Matching powers in a factorization for a linear rotor in an axial field

(a) A linear rotor has H = L² + V with V = cos θ − (17/4) cos²θ + cos³θ − cos⁴θ, in units of its rotational constant. E₀ is its lowest energy with L_z = 1. Choose the factorization so as to cancel as much of V as possible. Does it give E₀ exactly?
(b) As in (a), with V = (1/2) cos θ − (11/2) cos²θ + (3/2) cos³θ − (9/4) cos⁴θ.

Bounds are rounded outwards (lower ones down, upper ones up). Percentages come from the rounded numbers as printed.

(a) Writing ψ = f(θ) sin θ e^(iϕ) turns H into −∇² + V on f, where ∇²f = f″ + 3f′ cot θ, with weight sin³θ, and V gains the constant 2. With c = cos θ ∈ [−1, 1] and the constant 2 included, V = −c⁴ + c³ − 17c²/4 + c + 2.

For real W(θ), integrating ‖f′ + Wf‖² by parts gives H = A†A + U, with A = d/dθ + W and U = V + div W − W², where div W = W′ + 3W cot θ. As A†A ≥ 0, E₀ ≥ inf U, and a number lies under U if the difference can be written with no negative term. Take W = (ac + b) sin θ, and cancel the coefficients in U of
  c⁴: a² − 1 = 0, take a = 1
  c³: 2ab + 1 = 2b + 1 = 0, so b = −1/2

With W = (c − 1/2) sin θ,
  div W = 5c² − 2c − 1 and W² = −c⁴ + c³ + 3c²/4 − c + 1/4
  U = 3/4
is constant. A annihilates χ = exp(−∫W), and χ is smooth and bounded. So E₀ = 3/4 exactly.

For comparison: take f = 1 − c/2 + c²/2, so that f′ = (1/2 − c) sin θ. Averaging over the normalized measure, ⟨cⁿ⁺²⟩/⟨cⁿ⟩ = (n + 1)/(n + 5) and odd moments vanish, so ⟨c²⟩ = 1/5, ⟨c⁴⟩ = 3/35, ⟨c⁶⟩ = 1/21 and ⟨c⁸⟩ = 1/33. Then
  norm = ⟨c⁴/4 − c³/2 + 5c²/4 − c + 1⟩ = 3/140 + 1/4 + 1 = 89/70
  kinetic = ⟨−c⁴ + c³ + 3c²/4 − c + 1/4⟩ = −3/35 + 3/20 + 1/4 = 11/35
  potential = ⟨−c⁸/4 + 3c⁷/4 − 45c⁶/16 + 37c⁵/8 − 117c⁴/16 + 11c³/2 − 11c²/4 − c + 2⟩ = −1/132 − 15/112 − 351/560 − 11/20 + 2 = 6299/9240
and E₀ ≤ (11/35 + 6299/9240)/(89/70) = 9203/11748 < 0.7834. That is too high by 0.42% of the height above the bottom of the well (8.00).

(b) With c = cos θ ∈ [−1, 1] and the constant 2 included, V = −9c⁴/4 + 3c³/2 − 11c²/2 + c/2 + 2.

Take W = (ac + b) sin θ, and cancel the coefficients in U of
  c⁴: a² − 9/4 = 0, take a = 3/2
  c³: 2ab + 3/2 = 3b + 3/2 = 0, so b = −1/2

With W = (3c/2 − 1/2) sin θ,
  div W = 15c²/2 − 2c − 3/2 and W² = −9c⁴/4 + 3c³/2 + 2c² − 3c/2 + 1/4
  U = 1/4
is constant. A annihilates χ = exp(−∫W), and χ is smooth and bounded. So E₀ = 1/4 exactly.

For comparison: take f = 1 − c + c², so that f′ = (1 − 2c) sin θ. Averaging over the normalized measure, ⟨cⁿ⁺²⟩/⟨cⁿ⟩ = (n + 1)/(n + 5) and odd moments vanish, so ⟨c²⟩ = 1/5, ⟨c⁴⟩ = 3/35, ⟨c⁶⟩ = 1/21 and ⟨c⁸⟩ = 1/33. Then
  norm = ⟨c⁴ − 2c³ + 3c² − 2c + 1⟩ = 3/35 + 3/5 + 1 = 59/35
  kinetic = ⟨−4c⁴ + 4c³ + 3c² − 4c + 1⟩ = −12/35 + 3/5 + 1 = 44/35
  potential = ⟨−9c⁸/4 + 6c⁷ − 61c⁶/4 + 41c⁵/2 − 83c⁴/4 + 10c³ − c²/2 − 7c/2 + 2⟩ = −3/44 − 61/84 − 249/140 − 1/10 + 2 = −3109/4620
and E₀ ≤ (44/35 − 3109/4620)/(59/35) = 2699/7788 < 0.347. That is too high by 0.97% of the height above the bottom of the well (10.0).